17 strictly correlated electrons in a power-law cloud with a dome-shaped core

In continuous three-dimensional space, 17 electrons have a density ρ that is the sum of a part ∝ (1 − r²/4) for r < 2, holding 6, and a part ∝ (1 + r²/36)⁻⁵, holding 11. Pairs at distance d repel with w = 1/d. V is the least mean repulsion of any plan, a joint distribution of the 17 positions with density ρ.

Bounds on V are rounded outwards (lower ones down, upper ones up), and percentages come from the printed numbers unless stated otherwise. Each ⟨1/r⟩_k is rounded up.

A simple plan puts electron k in the k-th concentric shell of unit charge, in a random direction. By Newton's theorem it sees the inner ones as central charges, so V ≤ Σ(k − 1)⟨1/r⟩_k ≤ 1·1.10 + 2·0.895 + 3·0.781 + 4·0.700 + 5·0.635 + 6·0.577 + 7·0.509 + 8·0.417 + 9·0.354 + 10·0.309 + 11·0.274 + 12·0.243 + 13·0.215 + 14·0.188 + 15·0.159 + 16·0.116 ≤ 43.5.

Upper bounds. The mean number N(r) within r is 1, 2, … at r = 0.799, 1.03, 1.21, 1.36, 1.50, 1.65, 1.83, 2.19, 2.63, 3.04, 3.45, 3.89, 4.38, 4.97, 5.76, 7.06. Cut ρ into 1700 thin shells of equal weight, deal them into 100 equally likely configurations, optimize each one's angles and rotate it at random. Placing electrons at N(r) = t, 1 + t, 2 + t, … for 0 < t < 1 gives V ≤ 38.219, the zigzag t, 2 − t, 2 + t, 4 − t, 4 + t, … gives 38.164, and annealing the deal gives 38.150 (6 s).

Lower bounds. Suppose w ≥ g = u(r) + u(r′) + Σ_{l≤L} K_l(r, r′) P_l(cos θ) at all radii and mutual angles θ, where each kernel K_l is positive semidefinite. Summed over all pairs and self-pairs, its term is a sum of squared multipole moments, which average at least those of ρ (zero for l > 0). So V ≥ 16∫ρu + ½∬ρρK₀ − ½Σ∫ρK_l(r, r). A semidefinite program finds g in 20 radial splines, and interval arithmetic checks it everywhere, lowering it slightly where needed. Gaps to the best plan are relative to its repulsion:
L | unknowns | V ≥ | gap | time | g at r = r′ = 2.4
0 | 210 | 28.578 | 25% | 3 s | 0.208
1 | 420 | 36.333 | 4.8% | 7 s | 0.293 + 0.121 cos θ
2 | 630 | 37.639 | 1.3% | 8 s | 0.318 + 0.158 cos θ + 0.048 P₂
3 | 840 | 38.017 | 0.35% | 14 s | 0.334 + 0.189 cos θ + 0.083 P₂ + 0.023 P₃
4 | 1050 | 38.030 | 0.31% | 22 s | 0.337 + 0.194 cos θ + 0.089 P₂ + 0.029 P₃ + 0.005 P₄
6 | 1470 | 38.034 | 0.30% | 21 s | 0.337 + 0.194 cos θ + 0.089 P₂ + 0.029 P₃ + 0.004 P₄ + 0.001 P₅ + 0.001 P₆

So 38.034 ≤ V ≤ 38.150. What follows is uncertified. In the best plan, multipole fluctuations account for 4% of the unrounded gap (l = 3) and 2% (l = 4). The rest is any other l, w − g on the plan's pairs, and discretization.

The bound's derivative approximates the Kantorovich potential v = δV/δρ; a trap −v would balance the repulsion. The last three columns are averages over the best plan, for an electron at r and for the count within r:
r | N(r) | ρ | v − v(10) | r² × outward force | distance to nearest neighbour | count's variance
0.46 | 0.20 | 0.49 | 6.02 | 0.18 | 1.4 | 0.2
0.67 | 0.61 | 0.46 | 5.80 | 0.53 | 1.4 | 0.2
1.1 | 2.38 | 0.37 | 5.21 | 1.86 | 1.4 | 0.5
1.4 | 4.28 | 0.28 | 4.74 | 3.09 | 1.5 | 0.7
1.6 | 5.65 | 0.21 | 4.43 | 3.93 | 1.5 | 0.8
2 | 7.62 | 0.039 | 3.82 | 5.52 | 1.7 | 0.5
2.8 | 9.42 | 0.025 | 2.89 | 8.03 | 2.2 | 0.3
3.5 | 11.12 | 0.015 | 2.27 | 9.63 | 2.7 | 0.8
4.3 | 12.84 | 0.0083 | 1.72 | 11.05 | 3.4 | 0.6
5.4 | 14.58 | 0.0034 | 1.17 | 12.46 | 4.2 | 0.8
8 | 16.39 | 0.00040 | 0.366 | 14.33 | 6.3 | 0.2
10 | 16.78 | 8.6×10⁻⁵ | 0 | 15.03 | 7.9 | 0.2

How closely the rounded series for g follow w at r = r′ = 2.4 (rounded and not yet lowered, they can slightly exceed it):
θ | w | L = 1 | L = 2 | L = 4 | L = 6
15° | 1.596 | 0.410 | 0.514 | 0.631 | 0.631
30° | 0.805 | 0.398 | 0.485 | 0.570 | 0.570
45° | 0.544 | 0.379 | 0.442 | 0.489 | 0.489
60° | 0.417 | 0.354 | 0.391 | 0.409 | 0.409
75° | 0.342 | 0.324 | 0.340 | 0.342 | 0.343
90° | 0.295 | 0.293 | 0.294 | 0.294 | 0.294
105° | 0.263 | 0.262 | 0.258 | 0.262 | 0.262
120° | 0.241 | 0.233 | 0.233 | 0.240 | 0.241
150° | 0.216 | 0.188 | 0.211 | 0.215 | 0.215
180° | 0.208 | 0.172 | 0.208 | 0.208 | 0.207

Each program's dual is a relaxed pair distribution. In any plan 17 + 2⟨Σ_{i<j} P_l(cos θ)⟩ is a mean square, but these distributions need to keep it nonnegative only for l ≤ L:
l | L = 1 | L = 2 | L = 4 | L = 6 | plan
1 | 0.1 | 0.2 | 0.2 | 0.2 | 0.4
2 | −112 | 0.6 | 1.3 | 1.3 | 0.9
3 | 41 | −98 | 1.3 | 1.3 | 1.6
4 | 104 | 112 | 12 | 11 | 9
5 | −11 | −0.5 | 34 | 37 | 30
6 | −46 | 74 | 33 | 33 | 21